Bounds from concavity in the extended Hubbard model of poly(2,5-pentalenylene)

An infinite chain of C8H4 units is modelled by one π orbital on each of the sites A, B, C, D, E, F, G, L (carbon). Each cell's bonds, with the far end's cell offset in brackets, are of four types:
  α: A–B, A–C, F–L, G–L, with t = 2.4
  β: B–D, C–E, D–F, E–G, with t = 2.4
  γ: D–E, with t = 2.2
  δ: L–A(1), with t = 2.2
Coordination numbers are 3 for A, D, E and L, and 2 for B, C, F and G.

  H = Σ_bonds [−t T_ij + V q_i q_j] + Σ_sites (U/2) q_i²,

with T_ij = Σ_σ (c†_iσ c_jσ + h.c.) and q_i = n_i − 1. Here V = 4 and U = 10. Energies are in eV. There is n = 1 electron per site, and e is the ground-state energy per site. What do energy bounds at other values of V prove about w = ⟨∂H/∂V⟩ per site, in any ground state at V = 4?

Bounds on e and w are rounded outwards (lower ones down, upper ones up). Gaps come from the printed numbers.

Here w = 0.5⟨q_i q_j on α bonds⟩ + 0.5⟨q_i q_j on β bonds⟩ + 0.125⟨q_i q_j on γ bonds⟩ + 0.125⟨q_i q_j on δ bonds⟩, averaged over equivalent terms. The ground state at V = 4 is a trial state at any other V, so e(V) ≤ e(4) + (V − 4)w. A lower bound at a larger V therefore limits w from below, and one at a smaller V from above.

Lower bounds come from Anderson's argument. In a symmetry-averaged state equivalent terms have equal means, so one cell of H − μ Σ q_i has the same mean as any cluster operator h with the same total coefficient for each type of term. That mean is at least the lowest level of h over all particle numbers, or the sum of these if several clusters share h. The equivalent sites are A ~ L, B ~ C ~ F ~ G and D ~ E. The coefficients are optimized on the sites A0 B0 D0 E0 (I) and F0 G0 L0 A1 (II), and then on B0 C0 D0 E0 F0 G0 L0 A1, there with T_ij and S_i·S_j allowed on further pairs (S_i the spin at i), in 8 s a point. Sites are named by position, so B1 is site B of cell 1. Upper bounds are from matrix-product states of bond dimension up to 56. The gap between the two is given relative to the energy that the upper bound gains over uncorrelated sites, filled at random so as to minimize just the on-site terms. These have energy 0.

At V = 4, with sites numbered from 1 as listed, the coefficients on four sites, at μ = 0, round to
  h on I = −4.93 T_12 − 9.6 T_23 − 2.2 T_34 + 3.27 q_1² + 18.48 q_2² + 9.09 q_3² + 0.91 q_4² + 11.1 q_1 q_2 + 16 q_2 q_3 + 4 q_3 q_4.
  h on II = −4.67(T_13 + T_23)/2 − 2.2 T_34 + 5.69 q_3² + 1.04 q_4² + 1.52(q_1² + q_2²)/2 + 4.9(q_1 q_3 + q_2 q_3)/2 + 4 q_3 q_4.
With 0, 1, 2, … electrons the lowest levels are about 62.85, 12.29, −12.54, −16.07, −17.731, −16.07, −12.54, 12.29, 62.85 on I; 17.15, 1.25, −6.064, −5.84, −6.064, −5.84, −6.064, 1.25, 17.15 on II. The proved minima give e ≥ [−17.7313 − 6.0638]/8 ≥ −2.975.

At V = 8, the coefficients on four sites, at μ = 0, round to
  h on I = −4 T_12 − 9.6 T_23 − 2.2 T_34 + 11.65 q_1² + 11.02 q_2² + 2.39 q_3² + 7.61 q_4² + 20.9 q_1 q_2 + 32 q_2 q_3 + 8 q_3 q_4.
  h on II = −5.6(T_13 + T_23)/2 − 2.2 T_34 − 6.92 q_3² + 5.27 q_4² + 8.98(q_1² + q_2²)/2 + 11.1(q_1 q_3 + q_2 q_3)/2 + 8 q_3 q_4.
The levels are about 93.57, 25.58, −19.07, −33.565, −33.563, −33.565, −19.07, 25.58, 93.57 on I; 26.43, 10.14, −13.699, −13.30, −13.692, −13.30, −13.699, 10.14, 26.43 on II. The proved minima give e ≥ [−33.5654 − 13.6987]/8 ≥ −5.909. Keeping more decimals of the minima gives −5.908.

The table's other lower bounds, including all those on 8 sites, come from separate certificates that are not shown. Unless stated otherwise, what follows uses the better lower bound in each row.
V | lower bound, 4 sites | lower bound, 8 sites | upper bound | gap
0 | −2.115 | −1.542 | – | –
1 | −2.265 | −1.641 | – | –
2 | −2.443 | −1.755 | −1.649 | 6.4%
3 | −2.669 | −1.891 | – | –
4 | −2.975 | −2.059 | −1.906 | 8.0%
6 | −4.062 | −2.722 | – | –
8 | −5.908 | −4.082 | −4.057 | 0.62%
12 | −10.480 | −7.575 | – | –
16 | −15.327 | −11.384 | – | –

The chords from V = 4 are:
  to 0: w ≤ (−1.906 + 1.542)/4 ≤ −0.091
  to 1: w ≤ (−1.906 + 1.641)/3 ≤ −0.088
  to 2: w ≤ (−1.906 + 1.755)/2 ≤ −0.075
  to 3: w ≤ (−1.906 + 1.891) ≤ −0.015
  to 6: w ≥ (−2.722 + 1.906)/2 ≥ −0.408
  to 8: w ≥ (−4.082 + 1.906)/4 ≥ −0.544
  to 12: w ≥ (−7.575 + 1.906)/8 ≥ −0.709
  to 16: w ≥ (−11.384 + 1.906)/12 ≥ −0.790
So −0.408 ≤ w ≤ −0.091, from V = 6 and 0. The trial state has −0.154 (uncertified). With four sites the range is −1.001 to 0.053. The short chord to 3 is not the best, and over so small a step the gap 0.153 amounts to 0.15 in w.

At V = 2 the best chords go to 4 and 0: w ≥ (−2.059 + 1.649)/2 ≥ −0.205 and w ≤ (−1.649 + 1.542)/2 ≤ −0.053, against −0.109 in the trial state.
At V = 8 the best chords go to 12 and 6: w ≥ (−7.575 + 4.057)/4 ≥ −0.880 and w ≤ (−4.057 + 2.722)/2 ≤ −0.667, against −0.796 in the trial state.
Thus w falls by at least 0.462 from V = 2 to 8. Concavity also fills in the table: e(5) is at least the average of −2.059 and −2.722, so at least −2.391, and at most −1.906 + 1 × (−0.091) ≤ −1.997 eV.